A wire network of seven cells at flux 1/6 per square

· · · · · 1 ·
2 3 · · 4 4 ·
2 3 3 5 6 4 7

Equal digits mark the unit squares of one cell, and thin wires follow the cells' outlines. With f = 1/6 flux quanta per square, bound the lowest eigenvalue λ of (−i d/ds − a)², where a is the vector potential along a wire and junctions are Kirchhoff. In a superconductor, λ sets the Little–Parks shift of Tc.

Bounds are rounded outwards (lower ones down, upper ones up). Percentages come from the printed bounds.

From the picture's lower left corner, the junctions are at A(1, 2), B(5, 2), C(6, 2), D(3, 1), E(4, 1), F(6, 1), G(1, 0), H(3, 0), I(4, 0), J(5, 0), K(6, 0). A ring of length P whose flux is δ from an integer costs at least (2πδ/P)². Share out each wire's kinetic energy among rings:

cells enclosed | wires | P | flux | level | share | share×level ≥
1 | BC BC′ | 4 | 1/6 | π²/144 | 7/10 | 0.0479
2 | AG AG′ | 6 | 1/3 | π²/81 | 2/5 | 0.0487
3 | AD AG DH GH | 8 | 1/2 | π²/64 | 3/10 | 0.0462
4 | BC BE CF EJ FK JK | 8 | 1/2 | π²/64 | 3/10 | 0.0462
5 | DE DH EI HI | 4 | 1/6 | π²/144 | 2/5 | 0.0274
6 | EI EJ IJ | 4 | 1/6 | π²/144 | 2/5 | 0.0274
7 | FK FK′ | 4 | 1/6 | π²/144 | 7/10 | 0.0479
2, 3 | AD AG′ DH GH | 10 | 5/6 | π²/900 | 1/10 | 0.0010
5, 6 | DE DH EJ HI IJ | 6 | 1/3 | π²/81 | 1/5 | 0.0243
1, 3, 4, 5, 6, 7 | AD AG BC′ BE CF DE FK′ GH HI IJ JK | 20 | 5/3 | π²/900 | 3/10 | 0.0032

No wire's shares may exceed 1 in all, and each wire collects share×level from every ring through it. The phase θ is for later.

wire | cells beside it | ℓ | θ = 2πf∫x dy | share used | cost per probability
AD | 3 | 3 | −2π/3 | 7/10 | 0.0462 + 0.0010 + 0.0032 = 0.0504
AG | 2, 3 | 2 | −2π/3 | 1 | 0.0487 + 0.0462 + 0.0032 = 0.0981
AG′ | 2 | 4 | 0 | 1/2 | 0.0487 + 0.0010 = 0.0497
BC | 1, 4 | 1 | 0 | 1 | 0.0479 + 0.0462 = 0.0941
BC′ | 1 | 3 | −π/3 | 1 | 0.0479 + 0.0032 = 0.0511
BE | 4 | 2 | −4π/3 | 3/5 | 0.0462 + 0.0032 = 0.0494
CF | 4 | 1 | −2π | 3/5 | 0.0462 + 0.0032 = 0.0494
DE | 5 | 1 | 0 | 9/10 | 0.0274 + 0.0243 + 0.0032 = 0.0549
DH | 3, 5 | 1 | −π | 1 | 0.0462 + 0.0274 + 0.0010 + 0.0243 = 0.0989
EI | 5, 6 | 1 | −4π/3 | 4/5 | 0.0274 + 0.0274 = 0.0548
EJ | 4, 6 | 2 | −5π/3 | 9/10 | 0.0462 + 0.0274 + 0.0243 = 0.0979
FK | 4, 7 | 1 | −2π | 1 | 0.0462 + 0.0479 = 0.0941
FK′ | 7 | 3 | −7π/3 | 1 | 0.0479 + 0.0032 = 0.0511
GH | 3 | 2 | 0 | 7/10 | 0.0462 + 0.0010 + 0.0032 = 0.0504
HI | 5 | 1 | 0 | 9/10 | 0.0274 + 0.0243 + 0.0032 = 0.0549
IJ | 6 | 1 | 0 | 9/10 | 0.0274 + 0.0243 + 0.0032 = 0.0549
JK | 4 | 1 | 0 | 3/5 | 0.0462 + 0.0032 = 0.0494

The cheapest wire bounds the whole, so λ ≥ 0.0494, set by BE, CF and JK. From above, London's trial state has constant modulus. If its phase winds (0, 0, 1, 1, 0, 0, 0) times around the cells, its loop currents 2πj obey Kirchhoff's equations, with lengths as resistances and winding − flux as the source:

4j₁ − j₄ = −1/6
6j₂ − 2j₃ = −1/3
−2j₂ + 8j₃ − j₅ = 1 − 1/2
−j₁ + 8j₄ − 2j₆ − j₇ = 1 − 1/2
−j₃ + 4j₅ − j₆ = −1/6
−2j₄ − j₅ + 4j₆ = −1/6
−j₄ + 4j₇ = −1/6

Thus j ≈ (−0.0295, −0.0395, 0.0481, 0.0485, −0.0363, −0.0265, −0.0295), and Σj×(right side) ≈ 0.08177. Times 4π², over the total length 30, this gives λ ≤ 0.1077. The windings (0, 0, 0, 1, 0, 0, 0) give the next-lowest value, 0.1674.

Solving on each wire gives an exact count. The levels below k² number Σ⌊kℓ/π⌋ plus the negative pivots of the Hermitian matrix with diagonal Σ cot kℓ and off-diagonals −Σexp(iθ)/sin kℓ.

Here every kℓ is below π, so only the pivots count.

k | pivots, A to K | count
0.3161 | 2.40, 5.14, 3.75, 6.20, 6.16, 3.87, 2.02, 4.46, 4.17, 3.48, 0.00020 | 0
0.3162 | 2.40, 5.14, 3.75, 6.20, 6.16, 3.87, 2.01, 4.46, 4.16, 3.48, −0.0042 | 1

The count gives 0.099919 ≤ λ ≤ 0.099983. The rings reach 49% of that upper bound, and London's exceeds it by 7.7%.

The three methods at this and other fields:

flux f | rings' bound, best shares | λ | London's bound | windings
1/20 | 0.0138 | 0.0226 to 0.0227 | 0.0227 | (0, 0, 0, 0, 0, 0, 0)
1/10 | 0.0543 | 0.0884 to 0.0885 | 0.0908 | (0, 0, 0, 0, 0, 0, 0)
1/6 | 0.0513 | 0.099919 to 0.099983 | 0.108 | (0, 0, 1, 1, 0, 0, 0)
1/5 | 0.0581 | 0.102 to 0.103 | 0.110 | (0, 0, 1, 1, 0, 0, 0)
3/10 | 0.0849 | 0.160 to 0.161 | 0.190 | (0, 1, 1, 1, 0, 0, 0)
2/5 | 0.0438 | 0.0875 to 0.0876 | 0.266 | (0, 1, 1, 1, 0, 1, 0)
1/2 | 0.0576 | 0.0808 to 0.0809 | 0.327 | (0, 1, 1, 2, 1, 0, 0)